Consistent marginals for a spin-½ Heisenberg strip with five sites and three triangles per cell

Each cell n ∈ ℤ has spins aₙ, bₙ, cₙ, dₙ and fₙ of length ½ (ħ = 1), and

H = Σₙ [aₙ·bₙ + bₙ·dₙ + aₙ·cₙ + cₙ·dₙ + bₙ·cₙ + bₙ·fₙ + cₙ·fₙ + fₙ·bₙ₊₁].

Bound the ground-state energy per cell, e, by requiring a cluster's density matrix to look translation invariant.

Gaps and percentages come from the printed, rounded numbers.

On the consecutive sites d₁, f₁, a₂, b₂, c₂, d₂, f₂ (written d₁…f₂), sharing each term equally among its copies gives

K = a₂·b₂ + b₂·d₂ + a₂·c₂ + c₂·d₂ + b₂·c₂ + b₂·f₂ + c₂·f₂ + f₁·b₂,

whose translates add up to H. The sectors of K begin at −2.5 for total spin ½ (14 multiplets), −2.5 for 3/2 (14), −1 for 5/2 (6) and 2 for 7/2 (1). So e ≥ −2.5 (bounds are verified and rounded outwards). Averaged over translations, the true state has the same reduced density matrix (marginal) on d₁f₁ and d₂f₂, and minimizing ⟨K⟩ under that condition raises the bound to −2.4712. To see what matters, each row below requires one more operator to have the same mean on all its copies in the cluster. Each was picked for its gain and simplicity, from up to 13 tried at that step.

operator | copies' means in the previous optimal density matrix | e ≥ | part of the full gain so far
dₙ·fₙ | −0.10, 0.25 | −2.4712 | 100%

The multipliers of these conditions add terms that cancel between translates. Rounded, they give the certificate

K′ = a₂·b₂ + b₂·d₂ + a₂·c₂ + c₂·d₂ + b₂·c₂ + b₂·f₂ + c₂·f₂ + f₁·b₂ − d₁·f₁ + d₂·f₂.

The sectors of K′ begin at −2.366 for total spin ½, −2.4730 for 3/2, −0.988 for 5/2 and 2 for 7/2. The lowest is a root of 4λ³ + 12λ² + 4λ − 3. So e ≥ −2.4730. The last row's −2.4712 uses the multipliers before rounding, in a separate certificate.

Matrix-product states of bond dimension χ give e ≤ −2.191 (χ = 2), −2.404 (χ = 4), −2.4147 (χ = 8) and −2.4149 (χ = 16 to 32). The best product state found has −1.5000, so the correlation energy is about 0.9149. The table's three lower bounds impose no condition, equal means for the terms of H, and equal marginals. The gap from the third to −2.4149 is given relative to the correlation energy.

best cluster tried of each length | states | no condition | terms of H | marginals | gap | time
f₁…f₂ | 64 | −2.5 | −2.5 | −2.5 | 9.3% | 0.1 s
d₁…f₂ | 128 | −2.5 | −2.5 | −2.4712 | 6.2% | 0.05 s
d₁…a₃ | 256 | −2.5 | −2.5 | −2.468 | 5.8% | 0.06 s
f₁…c₃ | 512 | −2.647 | −2.491 | −2.453 | 4.2% | 0.1 s
a₁…f₂ | 1024 | −2.527 | −2.451 | −2.438 | 2.5% | 0.5 s
f₁…f₃ | 2048 | −2.461 | −2.438 | −2.4248 | 1.1% | 0.9 s
d₁…f₃ | 4096 | −2.461 | −2.438 | −2.4221 | 0.79% | 5 s

Hence −2.4221 ≤ e ≤ −2.4149. The lower bound comes from the marginals on d₁…f₃, by a separate certificate that is not printed. On d₁…f₃, operators outside H close 69% of the gap left at −2.438.

uncertified mean (a selection) | optimum on 7 spins | on 12 | trial state
aₙ·bₙ | −0.359 | −0.379 | −0.386
bₙ·dₙ | −0.359 | −0.380 | −0.386
aₙ·cₙ | −0.422 | −0.437 | −0.435
cₙ·dₙ | −0.410 | −0.438 | −0.435
bₙ·cₙ | 0.216 | 0.226 | 0.226
bₙ·fₙ | −0.359 | −0.344 | −0.340
cₙ·fₙ | −0.410 | −0.359 | −0.362
fₙ·bₙ₊₁ | −0.367 | −0.311 | −0.298